Cutting Clar's goblet into fragments: lower bounds in the Hubbard model

The molecule is C₃₈H₁₈, with the SMILES [CH]1C=Cc2cc3cccc4cc5c6cc7cccc8c7c7c9c(cccc9cc(c9cc1c2c(c34)c95)c67)[CH]8. Its 38 carbons, numbered in that order, have one π orbital each, and the 48 bonds are 1–2–…–35, 1–32, 4–33, 6–35, 10–35, 12–36, 13–37, 15–20, 19–38, 21–37, 22–27, 23–38, 29–37, 30–36 and 34–36. The Hamiltonian is H = −t Σ hᵢⱼ + U Σ nᵢ↑nᵢ↓, where hᵢⱼ = Σσ (c†ᵢσ cⱼσ + h.c.) hops along a bond. Here t = 1 and U = 2, so energies are in units of t.

We bound E₀, the lowest energy of this finite lattice model with 38 π electrons, using interacting pieces of at most six atoms.

Bounds are rounded outwards (lower ones down, upper ones up), unless marked “about”. Gaps and percentages come from the printed numbers.

From above, the best determinant found, which breaks spin symmetry with |n↑ − n↓| up to 0.41, gives −35.585 and a matrix-product state of bond dimension 300 gives E₀ ≤ −37.500, with a hopping energy of −51.7. For a lower bound, put xᵢ = nᵢ − 1 and qᵢ = xᵢ²/2. Since Σxᵢ = 0, the on-site terms equal 2Σqᵢ. If H is cut into pieces, E₀ is at least the sum of their lowest eigenvalues, each taken over all electron numbers N and spins S (Anderson's bound).

Start with the bonds. Each term is shared equally among those of the 48 pieces that contain it. Like pieces share a row.

piece | how many | N, S | energy ≥
−h₁₂ + q₁ + q₂ | 8 | 2, 0 | −1.5616
−h₁,₃₂ + q₁ + (2/3)q₃₂ | 20 | 2, 0 | −1.6263
−h₄,₃₃ + (2/3)(q₄ + q₃₃) | 20 | 2, 0 | −1.6943

So E₀ ≥ −8×1.5616 − 20×1.6263 − 20×1.6943 = −78.9048.

The next table tunes the shares, then adds a free-electron piece that spans the whole graph (its minimum is −Σ|one-electron levels|), and then lets overlapping pieces trade terms Sᵢ·Sⱼ, xᵢxⱼ and longer hops that cancel in the sum.

pieces | how many | atoms in each | equal | tuned | free piece | trades | gap/hopping energy | seconds
bonds | 48 | 2 | −78.91 | −78.87 | −50.40 | −50.40 | 25% | 1.5
stars (an atom and its neighbours) | 38 | 3–4 | −47.50 | −43.37 | −43.04 | −42.73 | 10% | 2.4
connected triples | 78 | 3 | −54.02 | −51.52 | −45.62 | −45.51 | 15% | 4.1
hexagons | 11 | 6 | −47.48 | −47.45 | −43.57 | −43.38 | 11% | 7.2
connected sets of four | 148 | 4 | −54.45 | −42.91 | −42.63 | −41.69 | 8.1% | 18
bonds with all their neighbours | 48 | 4–6 | −47.53 | −42.22 | −41.99 | −39.84 | 4.5% | 34

For the bonds with all their neighbours, the three steps remove 53%, 2% and 21% of the equal shares' gap. The stars end above the hexagons, although the latter have up to six atoms. Without the free piece, the tuned bonds do worse than simply dropping U, which gives about −54.25.

Here is a whole certificate on the bonds with all their neighbours, with the shares from the column “tuned” rounded. Eight pieces are left with no terms. Copies are images under the symmetries of H. A piece's slack is its mean in the symmetry-averaged trial state less its bound.

piece | copies | N, S | energy ≥ | slack
−0.45h₁₂ − 0.6h₂₃ − 0.15h₃₄ + 0.55q₁ + 1.15(q₂ + q₃) − 0.15q₄ | 4 | 4, 0 | −1.126 | 0.111
−0.5h₁₂ − 0.1h₁,₃₂ − 0.4h₂₃ + q₁ + 0.95q₂ + 0.45q₃ − 0.15q₃₂ | 4 | 3, 1/2 or 5, 1/2 | −0.948 | 0.099
−0.05h₁₂ − 0.25h₁,₃₂ − 0.2(h₃₁,₃₂ + h₃₂,₃₃) + 0.35q₁ − 0.05q₂ + 0.05q₃₁ + 0.5q₃₂ | 4 | 5, 1/2 | −0.647 | 0.074
−0.65h₁,₃₂ − 0.1h₃₀,₃₁ − 0.8h₃₁,₃₂ − 0.6h₃₂,₃₃ + 0.1q₁ − 0.15q₃₀ + 1.1q₃₁ + 1.65q₃₂ + 0.05q₃₃ | 4 | 5, 1/2 | −1.941 | 0.229
−0.15(h₃₄ + h₄₅) − 0.1h₄,₃₃ − 0.05q₂ + 0.25q₃ + 0.35q₄ + 0.05q₅ | 4 | 4, 1 or 6, 1 | −0.377 | 0.070
−0.35h₃₄ − 0.4h₄₅ − 0.3h₄,₃₃ − 0.05h₅₆ + 0.05q₃ + 0.95q₄ + 0.7q₅ − 0.05q₆ | 4 | 5, 1/2 | −0.953 | 0.105
−0.35h₃₄ − 0.4h₄₅ − 0.5h₄,₃₃ − 0.1h₃₂,₃₃ − 0.15h₃₃,₃₄ + 0.1q₃ + 0.9q₄ + 0.25q₅ + 0.95q₃₃ | 4 | tie, 5 to 7 electrons | −1.278 | 0.159
−0.1(h₄,₃₃ + h₃₂,₃₃) − 0.5h₃₃,₃₄ − 0.35(h₃₄,₃₅ + h₃₄,₃₆) + 0.9q₃₃ + q₃₄ + 0.1q₃₅ | 4 | tie, 5 to 7 electrons | −1.191 | 0.168
−0.15h₁₁,₁₂ − 0.1(h₁₂,₁₃ + h₁₂,₃₆) + 0.2q₁₁ + 0.35q₁₂ | 4 | tie, 3 to 5 electrons | −0.304 | 0.037
−0.75(h₁₁,₁₂ + h₁₂,₃₆) − 0.4h₁₂,₁₃ − 0.15(h₃₀,₃₆ + h₃₄,₃₆) + 0.65q₁₁ + 1.85q₁₂ − 0.05q₁₃ + q₃₆ | 4 | tie, 5 to 7 electrons | −1.857 | 0.195

So E₀ ≥ −4×1.126 − 4×0.948 − 4×0.647 − 4×1.941 − 4×0.377 − 4×0.953 − 4×1.278 − 4×1.191 − 4×0.304 − 4×1.857 = −42.488. The slacks of all copies add up to 4.988, which is this certificate's gap, and 18% of that lies in the piece on {1, 30, 31, 32, 33} and its images. The best entry in the table of all the cuts gives −39.84 ≤ E₀ ≤ −37.500.